Sums of squares for a spin-½ chain of period two with XXZ, XX, YY and Z terms

Each cell n ∈ ℤ has two spins ½, with Pauli matrices (Xₙ, Yₙ, Zₙ) and (X′ₙ, Y′ₙ, Z′ₙ), and

H = Σₙ [−X′ₙXₙ₊₁Z′ₙ₊₁ − 0.5 X′ₙXₙ₊₁ + 1.5 Y′ₙYₙ₊₁ − 2 Zₙ].

Bound the ground-state energy per cell, e, by writing H as a constant plus squares.

Bounds are rounded outwards (lower ones down, upper ones up), but values after ≈ are rounded to the nearest. Gaps come from the printed numbers.

Term by term, e ≥ −5. Anticommuting terms do better: (1.5Y′₁Y₂ − 2Z₂)² = 6.25 and (−X′₁X₂Z′₂ − 0.5X′₂X₃)² = 1.25, so e ≥ −2.5 − √1.25 ≥ −3.619.

A square A†A has a nonnegative mean, and a Pauli string's lies in [−1, 1]. Write ≃ for equality once summed over translates.
A = 8 − 6Z₂ + 3Z′₂ − 4X′₁X₂ − Z₂Z′₂ − 4X′₁X₂Z′₂ has A†A = 142 − 102Z₂ + 92Z′₂ − 88X′₁X₂ − 52Z₂Z′₂ − 88X′₁X₂Z′₂ ≃ 142 − 102Z₁ + 92Z′₁ − 52Z₁Z′₁ − 88X′₁X₂ − 88X′₁X₂Z′₂.
B = 11 − 3Z′₁ − 6Z₂ + 2X′₁X₂ + 9Y′₁Y₂ + 3Z₂Z′₂ − X′₁X₂Z′₂ has B†B = 261 − 66Z′₁ − 132Z₂ − 40Z′₂ + 44X′₁X₂ + 198Y′₁Y₂ + 66Z₂Z′₂ − 22X′₁X₂Z′₂ ≃ 261 − 132Z₁ − 106Z′₁ + 66Z₁Z′₁ + 44X′₁X₂ + 198Y′₁Y₂ − 22X′₁X₂Z′₂.
The summand of H is then ≃ (5/528) A†A + (1/132) B†B − 877/264 − (3/88) Z₁ − (3/44) Z′₁ − (1/132) Z₁Z′₁, so e ≥ −877/264 − 3/88 − 3/44 − 1/132 = −151/44 ≈ −3.4318.

Matrix-product states of bond dimension χ give e ≤ −3.34705 (χ = 2) and −3.347221 (χ = 4 to 32). From its unrounded means, the best has ⟨A†A⟩ = 2.138 and ⟨B†B⟩ = 3.95. With their weights these contribute 0.0202 + 0.0299 = 0.0501 to its excess of about 0.0846 over −151/44, and the leftover strings the rest. The best product state found has −2.500000, which puts the correlation energy at about 0.847221. Gaps to −3.347221 below are fractions of that.

A semidefinite program finds the best squares built from all strings, of limited length, in a window of sites (ordered 1, 1′, 2, …), with leftover terms of H bounded by their size:

most factors | most sites spanned | window | strings | e ≥ | gap | time
1 | 1 | 4 | 13 | −3.829 | 57% | 0.02 s
1 | 1 | 12 | 37 | −3.829 | 57% | 0.02 s
2 | 2 | 4 | 40 | −3.455 | 13% | 0.02 s
2 | 2 | 10 | 112 | −3.3505 | 0.39% | 0.05 s
2 | 3 | 6 | 100 | −3.3503 | 0.36% | 0.05 s
3 | 3 | 4 | 112 | −3.373 | 3.0% | 0.04 s
3 | 3 | 6 | 208 | −3.3487 | 0.17% | 0.1 s
2 | 3 | 10 | 184 | −3.3494 | 0.26% | 0.1 s
3 | 3 | 8 | 304 | −3.34736 | 0.016% | 0.3 s
3 | 3 | 12 | 496 | −3.347229 | 0.00094% | 0.9 s
3 | 4 | 6 | 397 | −3.34772 | 0.059% | 0.3 s
4 | 4 | 6 | 640 | −3.34772 | 0.059% | 1 s
4 | 4 | 8 | 1024 | −3.34735 | 0.015% | 3 s

So −3.347229 ≤ e ≤ −3.347221. The lower bound comes from the row (3, 3, 12), by a separate certificate that is not printed.

uncertified mean | best row's optimum | trial state
X′ₙXₙ₊₁Z′ₙ₊₁ | 0.535 | 0.535
X′ₙXₙ₊₁ | 0.703 | 0.703
Y′ₙYₙ₊₁ | −0.703 | −0.703
Zₙ | 0.703 | 0.703
Z′ₙ | 0.703 | 0.703
ZₙZ′ₙ | 0.460 | 0.460